Testing nine moments of four fermion modes

The c are fermion operators, and n = c†c. Does any state have these means?
  (a) ⟨n₁⟩ = 0.32, ⟨n₃⟩ = 0.32, ⟨n₁n₂⟩ = 0.16, ⟨n₁n₃⟩ = 0, ⟨n₁n₄⟩ = 0.16, ⟨n₂n₃⟩ = 0.16, ⟨n₃n₄⟩ = 0.16, ⟨n₂c†₁c₃⟩ = 0.16, ⟨c†₁c†₂c₄c₃⟩ = 0.16
  (b) ⟨n₁⟩ = 0.7, ⟨n₃⟩ = 0.3, ⟨n₁n₂⟩ = 0.2, ⟨n₁n₃⟩ = 0.05, ⟨n₁n₄⟩ = 0.45, ⟨n₂n₃⟩ = 0.2, ⟨n₃n₄⟩ = 0.05, ⟨n₂c†₁c₃⟩ = 0.2, ⟨c†₁c†₂c₄c₃⟩ = 0.1
  (c) ⟨n₁⟩ = 0.4, ⟨n₃⟩ = 0.2, ⟨n₁n₂⟩ = 0.4, ⟨n₁n₃⟩ = 0, ⟨n₁n₄⟩ = 0, ⟨n₂n₃⟩ = 0.1, ⟨n₃n₄⟩ = 0.1, ⟨n₂c†₁c₃⟩ = 0.3, ⟨c†₁c†₂c₄c₃⟩ = 0.2
  (d) ⟨n₁⟩ = 0.98, ⟨n₃⟩ = 0.82, ⟨n₁n₂⟩ = 0.12, ⟨n₁n₃⟩ = 0.28, ⟨n₁n₄⟩ = 0.98, ⟨n₂n₃⟩ = 0.52, ⟨n₃n₄⟩ = 0.32, ⟨n₂c†₁c₃⟩ = 0.22, ⟨c†₁c†₂c₄c₃⟩ = −0.18

(a) For A = x₁·c†₁c₄c₃ + x₂·c†₃c₂c₁ + x₃·n₃c₂ with real x, every state has ⟨A†A + AA†⟩ = xᵀMx ≥ 0 (the T2 condition). Here Mᵢⱼ is the real part of ⟨Oᵢ†Oⱼ + OⱼOᵢ†⟩, for the operators O in A. The given means are real, so the adjoint of each operator has the same mean:
  M₁₁ = ⟨n₁⟩ − ⟨n₁n₃⟩ − ⟨n₁n₄⟩ + ⟨n₃n₄⟩; M₁₂ = 0; M₁₃ = ⟨c†₁c†₂c₄c₃⟩
  M₂₂ = ⟨n₃⟩ + ⟨n₁n₂⟩ − ⟨n₁n₃⟩ − ⟨n₂n₃⟩; M₂₃ = −⟨n₂c†₁c₃⟩
  M₃₃ = ⟨n₃⟩
With the given numbers, M = [[0.32, 0, 0.16], [0, 0.32, −0.16], [0.16, −0.16, 0.32]]. No principal 2 × 2 minor is negative. Completing squares,
  25xᵀMx = 2(2x₁ + x₃)² + 2(2x₂ − x₃)² + 4x₃².

No square has a negative coefficient, which proves nothing by itself. But the means are those of 2|1100⟩ − 2|1001⟩ − 2|0110⟩ + 3|0101⟩ + 2|0011⟩ (created in the order of the modes), of squared norm 25.

(b) With the given numbers, M = [[0.25, 0, 0.1], [0, 0.25, −0.2], [0.1, −0.2, 0.3]]. Completing squares,
  20xᵀMx = (1/5)(5x₁ + 2x₃)² + (1/5)(5x₂ − 4x₃)² + 2x₃².

The means pass, and are those of 2|1100⟩ + |1010⟩ + 3|1001⟩ − 2|0110⟩ + |0101⟩ + |0011⟩, of squared norm 20.

(c) With the given numbers, M = [[0.5, 0, 0.2], [0, 0.5, −0.3], [0.2, −0.3, 0.2]]. Completing squares,
  10xᵀMx = (1/5)(5x₁ + 2x₃)² + (3/10)(−5x₂ + 2x₃)² − (5/2)x₂².

The squared forms are independent, so a negative coefficient makes xᵀMx negative for some x, and no state has these means. For example, A = −2n₃c₂ + c†₁c₄c₃ − c†₃c₂c₁ demands ⟨n₁⟩ + 5⟨n₃⟩ + ⟨n₁n₂⟩ − 2⟨n₁n₃⟩ − ⟨n₁n₄⟩ − ⟨n₂n₃⟩ + ⟨n₃n₄⟩ − 4⟨n₂c†₁c₃⟩ − 4⟨c†₁c†₂c₄c₃⟩ ≥ 0, but 0.4 + 5·0.2 + 0.4 − 0.1 + 0.1 − 4·0.3 − 4·0.2 = −0.2.

(d) With the given numbers, M = [[0.04, 0, −0.18], [0, 0.14, −0.22], [−0.18, −0.22, 0.82]]. Completing squares,
  50xᵀMx = (1/2)(2x₁ − 9x₃)² + (1/2)(−22x₂ + x₃)² − 235x₂².

No state has these means: A = n₃c₂ + 2c†₁c₄c₃ + c†₃c₂c₁ demands 4⟨n₁⟩ + 2⟨n₃⟩ + ⟨n₁n₂⟩ − 5⟨n₁n₃⟩ − 4⟨n₁n₄⟩ − ⟨n₂n₃⟩ + 4⟨n₃n₄⟩ − 2⟨n₂c†₁c₃⟩ + 4⟨c†₁c†₂c₄c₃⟩ ≥ 0, but 4·0.98 + 2·0.82 + 0.12 − 5·0.28 − 4·0.98 − 0.52 + 4·0.32 − 2·0.22 + 4·(−0.18) = −0.04.